Solvable potentials from below for an inverse-square-plus-linear potential in three dimensions

(a) A particle in three dimensions has H = −∇² + V with V = r + 2/r² (ħ²/2m = 1). E₀ < E₁ < … are its levels among radial states. Bound the first levels from below, each by its own solvable potential, and enclose the spacing E₁ − E₀.
(b) A particle in three dimensions has H = −∇² + V with V = r + 4/r² (ħ²/2m = 1). E₀ < E₁ < … are its levels with angular momentum ℓ = 1. The rest is as in (a).
(c) A particle in three dimensions has H = −∇² + V with V = r + 8/r² (ħ²/2m = 1). E₀ < E₁ < … are its levels with angular momentum ℓ = 3. The rest is as in (a).

Bounds are rounded outwards (lower ones down, upper ones up). Percentages and bounds on E₁ − E₀ come from the rounded numbers as printed.

(a) Here ∇²ψ = ψ″ + 2ψ′/r, with weight r².

By the min–max principle, V ≥ V₀ + C everywhere puts each level at least C above the matching level of V₀. The best V₀ can differ for each n.

Level n = 0. The Kratzer potential V₀ = 2/r² − 4/r has levels eₙ = −4/(n + 2)². Since
  r(V − V₀ − 4) = r² − 4r + 4 = (r − 2)² ≥ 0
min–max gives E₀ ≥ −1 + 4 = 3.

Level n = 1. The Kratzer potential V₀ = 2/r² − 8/r has levels eₙ = −16/(n + 2)². Since
  r(V − V₀ − 45/8) = r² − 45r/8 + 8 = (r − 45/16)² + 23/256 ≥ 0
min–max gives E₁ ≥ −16/9 + 45/8 = 277/72.

Level n = 2. The Kratzer potential V₀ = 2/r² − 12/r has levels eₙ = −36/(n + 2)². Since
  r(V − V₀ − 55/8) = r² − 55r/8 + 12 = (r − 55/16)² + 47/256 ≥ 0
min–max gives E₂ ≥ −9/4 + 55/8 = 37/8.

Upper bounds. The eigenvalues of H on any two-dimensional subspace, its Ritz values, lie above E₀ and E₁ in turn. Take φ = r^(7/2) e^(−2r) and the orthogonal χ = (r − 5/2)φ. Matrix elements are taken as (g, Hh) = ∫(g′h′ + Vgh). Averaging over the normalized φ², ⟨rⁿ⁺¹⟩/⟨rⁿ⟩ = (n + 10)/4, so ⟨1/r²⟩ = 2/9, ⟨1/r⟩ = 4/9, ⟨r⟩ = 5/2, ⟨r²⟩ = 55/8 and ⟨r³⟩ = 165/8. Then
  (φ, Hφ) = ⟨r + 4 − 14/r + 57/(4r²)⟩ = 5/2 + 4 − 56/9 + 19/6 = 31/9
  (φ, Hχ) = ⟨r² + 3r/2 − 26 + 211/(4r) − 285/(8r²)⟩ = 55/8 + 15/4 − 26 + 211/9 − 95/12 = 11/72
  (χ, Hχ) = ⟨r³ − r² − 127r/4 + 509/4 − 705/(4r) + 1425/(16r²)⟩ = 165/8 − 55/8 − 635/8 + 509/4 − 235/3 + 475/24 = 37/12
  ‖χ‖² = ⟨r² − 5r + 25/4⟩ = 55/8 − 25/2 + 25/4 = 5/8
The Ritz values solve (E − 31/9)(E − 74/15) = 121/3240, so E₀ ≤ 377/90 − √((67/90)² + 121/3240) < 3.42 and E₁ ≤ 377/90 + √((67/90)² + 121/3240) < 4.96.

So 3.00 ≤ E₀ ≤ 3.42 and 3.84 ≤ E₁ ≤ 4.96, which gives 0.42 ≤ E₁ − E₀ ≤ 1.96. Numerically (not certified) the levels are 3.361, 4.884 and 6.208, so the lower bounds 3.00, 3.84 and 4.62 miss by 24%, 69% and 104% of the first spacing.

(b) Writing ψ = rYf(r), with Y a spherical harmonic, makes f a radial function in 5 dimensions, with ∇²f = f″ + 4f′/r and weight r⁴.

Level n = 0. The Kratzer potential V₀ = 4/r² − 6/r has levels eₙ = −9/(n + 3)². Since
  r(V − V₀ − 39/8) = r² − 39r/8 + 6 = (r − 39/16)² + 15/256 ≥ 0
min–max gives E₀ ≥ −1 + 39/8 = 31/8.

Level n = 1. The Kratzer potential V₀ = 4/r² − 12/r has levels eₙ = −36/(n + 3)². Since
  r(V − V₀ − 55/8) = r² − 55r/8 + 12 = (r − 55/16)² + 47/256 ≥ 0
min–max gives E₁ ≥ −9/4 + 55/8 = 37/8.

Level n = 2. With the same comparison to V₀ = 4/r² − 12/r, min–max gives E₂ ≥ −36/25 + 55/8 = 1087/200.

Upper bounds. Take φ = r⁴ e^(−2r) and the orthogonal χ = (r − 13/4)φ. Averaging over the normalized φ², ⟨rⁿ⁺¹⟩/⟨rⁿ⟩ = (n + 13)/4, so ⟨1/r²⟩ = 4/33, ⟨1/r⟩ = 1/3, ⟨r⟩ = 13/4, ⟨r²⟩ = 91/8 and ⟨r³⟩ = 1365/32. Then
  (φ, Hφ) = ⟨r + 4 − 16/r + 20/r²⟩ = 13/4 + 4 − 16/3 + 80/33 = 191/44
  (φ, Hχ) = ⟨r² + 3r/4 − 31 + 76/r − 65/r²⟩ = 91/8 + 39/16 − 31 + 76/3 − 260/33 = 47/176
  (χ, Hχ) = ⟨r³ − 5r²/2 − 567r/16 + 753/4 − 325/r + 845/(4r²)⟩ = 1365/32 − 455/16 − 7371/64 + 753/4 − 325/3 + 845/33 = 3217/704
  ‖χ‖² = ⟨r² − 13r/2 + 169/16⟩ = 91/8 − 169/8 + 169/16 = 13/16
The Ritz values solve (E − 191/44)(E − 3217/572) = 2209/25168, so E₀ ≤ 1425/286 − √((367/572)² + 2209/25168) < 4.28 and E₁ ≤ 1425/286 + √((367/572)² + 2209/25168) < 5.69.

So 3.87 ≤ E₀ ≤ 4.28 and 4.62 ≤ E₁ ≤ 5.69, which gives 0.34 ≤ E₁ − E₀ ≤ 1.82. Numerically (not certified) the levels are 4.248, 5.630 and 6.869, so the lower bounds 3.87, 4.62 and 5.43 miss by 27%, 73% and 104% of the first spacing.

(c) Writing ψ = r³Yf(r), with Y a spherical harmonic, makes f a radial function in 9 dimensions, with ∇²f = f″ + 8f′/r and weight r⁸.

Level n = 0. The Kratzer potential V₀ = 8/r² − 15/r has levels eₙ = −225/(4(n + 5)²). Since
  r(V − V₀ − 240/31) = r² − 240r/31 + 15 = (r − 120/31)² + 15/961 ≥ 0
min–max gives E₀ ≥ −9/4 + 240/31 = 681/124.

Level n = 1. The Kratzer potential V₀ = 8/r² − 20/r has levels eₙ = −100/(n + 5)². Since
  r(V − V₀ − 80/9) = r² − 80r/9 + 20 = (r − 40/9)² + 20/81 ≥ 0
min–max gives E₁ ≥ −25/9 + 80/9 = 55/9.

Level n = 2. With the same comparison to V₀ = 8/r² − 20/r, min–max gives E₂ ≥ −100/49 + 80/9 = 3020/441.

Upper bounds. Take φ = r^(11/2) e^(−5r/2) and the orthogonal χ = (r − 4)φ. Averaging over the normalized φ², ⟨rⁿ⁺¹⟩/⟨rⁿ⟩ = (n + 20)/5, so ⟨1/r²⟩ = 25/342, ⟨1/r⟩ = 5/19, ⟨r⟩ = 4, ⟨r²⟩ = 84/5 and ⟨r³⟩ = 1848/25. Then
  (φ, Hφ) = ⟨r + 25/4 − 55/(2r) + 153/(4r²)⟩ = 4 + 25/4 − 275/38 + 425/152 = 883/152
  (φ, Hχ) = ⟨r² + 9r/4 − 55 + 615/(4r) − 153/r²⟩ = 84/5 + 9 − 55 + 3075/76 − 425/38 = 29/380
  (χ, Hχ) = ⟨r³ − 7r²/4 − 133r/2 + 1561/4 − 790/r + 612/r²⟩ = 1848/25 − 147/5 − 266 + 1561/4 − 3950/19 + 850/19 = 10663/1900
  ‖χ‖² = ⟨r² − 8r + 16⟩ = 84/5 − 32 + 16 = 4/5
The Ritz values solve (E − 883/152)(E − 10663/1520) = 841/115520, so E₀ ≤ 19493/3040 − √((1833/3040)² + 841/115520) < 5.81 and E₁ ≤ 19493/3040 + √((1833/3040)² + 841/115520) < 7.03.

So 5.49 ≤ E₀ ≤ 5.81 and 6.11 ≤ E₁ ≤ 7.03, which gives 0.30 ≤ E₁ − E₀ ≤ 1.54. Numerically (not certified) the levels are 5.794, 6.999 and 8.117, so the lower bounds 5.49, 6.11 and 6.84 miss by 25%, 74% and 106% of the first spacing.